Which solvable potential comes closest to a harmonic trap with a Gaussian dimple?

In the continuum in three dimensions, H = −½∇² + V(r) (ħ = 1, unit mass), with V(r) = r²/2 − e^(−8r²). With n radial nodes, bound the levels (n = 0, ℓ = 0), (n = 1, ℓ = 0), (n = 0, ℓ = 2) and (n = 2, ℓ = 0) by pointwise comparison with solvable potentials. Errors, in brackets, are relative to the kinetic energy.

Bounds are rounded outwards (lower ones down, upper ones up). Errors and the gap come from the printed numbers.

Let U be V plus the centrifugal term. If U − W ≥ c everywhere, min–max puts each level above c plus W's level, and U − W ≤ c puts it below. Each c is proved in interval arithmetic, for rounded parameters. Only some of the forms tried are listed. On each side the last is the best, leaving aside any that barely improves on a simpler one. Errors are measured from the middle of the node count's interval.

For n = 0, ℓ = 0, U = r²/2 − e^(−8r²), and a validated node count gives 1.4607 < E < 1.4608, with a kinetic energy near 0.778.
- The Coulomb form, W = ½[s(s − 1)/r² − b/r], has the level ½[−b²/(2n + 2s)²]. With s = 1 and b = 2: W = −1/r and U − W ≥ 1.4996, tightest at r ≈ 1.0. Adding ½[−(2/2)²] ≈ −0.5000 gives E ≥ 0.999 (59%).
- The pseudoharmonic form, W = ½[s(s − 1)/r² + b²r²], has the level ½[b(4n + 2s + 1)]. With s = 0.88 and b = 0.987: W = −0.0528/r² + 0.4870845r² and U − W ≥ 0.0522, tightest at r ≈ 0.38 and 1.4. Adding ½[0.987·2.76] ≈ 1.3621 gives E ≥ 1.414 (6.0%).
- From below, the search found no gain from moving s away from 1 in the Coulomb form.
- Oscillator, with s = 1 and b = 1: W = 0.5r² and U − W ≤ 0, tightest at r = ∞. Adding ½[1·3] ≈ 1.5000 gives E ≤ 1.500 (5.0%).
- From above, the search found no gain from moving s away from 1 in the oscillator form.
The gap is 11%. This is how far the two best curves lie from U:
r | 0.29 | 0.61 | 1.1 | 1.6 | 2.2
probability inside r | 2% | 15% | 53% | 85% | 98%
pseudoharmonic, below | 0.0664 | 0.0435 | 0.0070 | 0.0015 | 0.0212
oscillator, above | 0.5103 | 0.0510 | 0.0001 | 1×10⁻⁹ | under 10⁻¹²

For n = 1, ℓ = 0, U = r²/2 − e^(−8r²), and a validated node count gives 3.4539 < E < 3.4540, with a kinetic energy near 1.78.
- Oscillator, with s = 1 and b = 1: W = 0.5r² and U − W ≥ −1, tightest at r = 0. Adding ½[1·7] ≈ 3.500 gives E ≥ 2.50 (54%).
- Pseudoharmonic, with s = 0.89 and b = 0.997: W = −0.04895/r² + 0.4970045r² and U − W ≥ 0.0233, tightest at r ≈ 0.37 and 2.0. Adding ½[0.997·6.78] ≈ 3.3798 gives E ≥ 3.403 (2.9%).
- Oscillator, with s = 1 and b = 1: W = 0.5r² and U − W ≤ 0, tightest at r = ∞. Adding ½[1·7] ≈ 3.5000 gives E ≤ 3.500 (2.6%).

For n = 0, ℓ = 2, U = r²/2 − e^(−8r²) + 3/r², and a validated node count gives 3.499539 < E < 3.499540, with a kinetic energy near 1.75.
- Coulomb, with s = 3 and b = 10.4: W = 3/r² − 5.2/r and U − W ≥ 4.502, tightest at r ≈ 1.7. Adding ½[−(10.4/6)²] ≈ −1.5022 gives E ≥ 2.99 (29%).
- Pseudoharmonic, with s = 2.98 and b = 0.996: W = 2.9502/r² + 0.496008r² and U − W ≥ 0.02819, tightest at r ≈ 1.9. Adding ½[0.996·6.96] ≈ 3.46608 gives E ≥ 3.4942 (0.31%).
- Oscillator, with s = 3 and b = 1: W = 3/r² + 0.5r² and U − W ≤ 0, tightest at r = ∞. Adding ½[1·7] ≈ 3.500000 gives E ≤ 3.50000 (0.026%).

For n = 2, ℓ = 0, U = r²/2 − e^(−8r²), and a validated node count gives 5.4538 < E < 5.4539, with a kinetic energy near 2.77.
- Oscillator, with s = 1 and b = 1: W = 0.5r² and U − W ≥ −1, tightest at r = 0. Adding ½[1·11] ≈ 5.500 gives E ≥ 4.50 (34%).
- Pseudoharmonic, with s = 0.89 and b = 0.998: W = −0.04895/r² + 0.498002r² and U − W ≥ 0.0197, tightest at r ≈ 0.37 and 2.2. Adding ½[0.998·10.78] ≈ 5.3792 gives E ≥ 5.398 (2.0%).
- Oscillator, with s = 1 and b = 1: W = 0.5r² and U − W ≤ 0, tightest at r = ∞. Adding ½[1·11] ≈ 5.5000 gives E ≤ 5.500 (1.7%).

By these comparisons, the step from (n = 1, ℓ = 0) up to (n = 0, ℓ = 2) is between −0.01 and 0.10, which leaves their order open.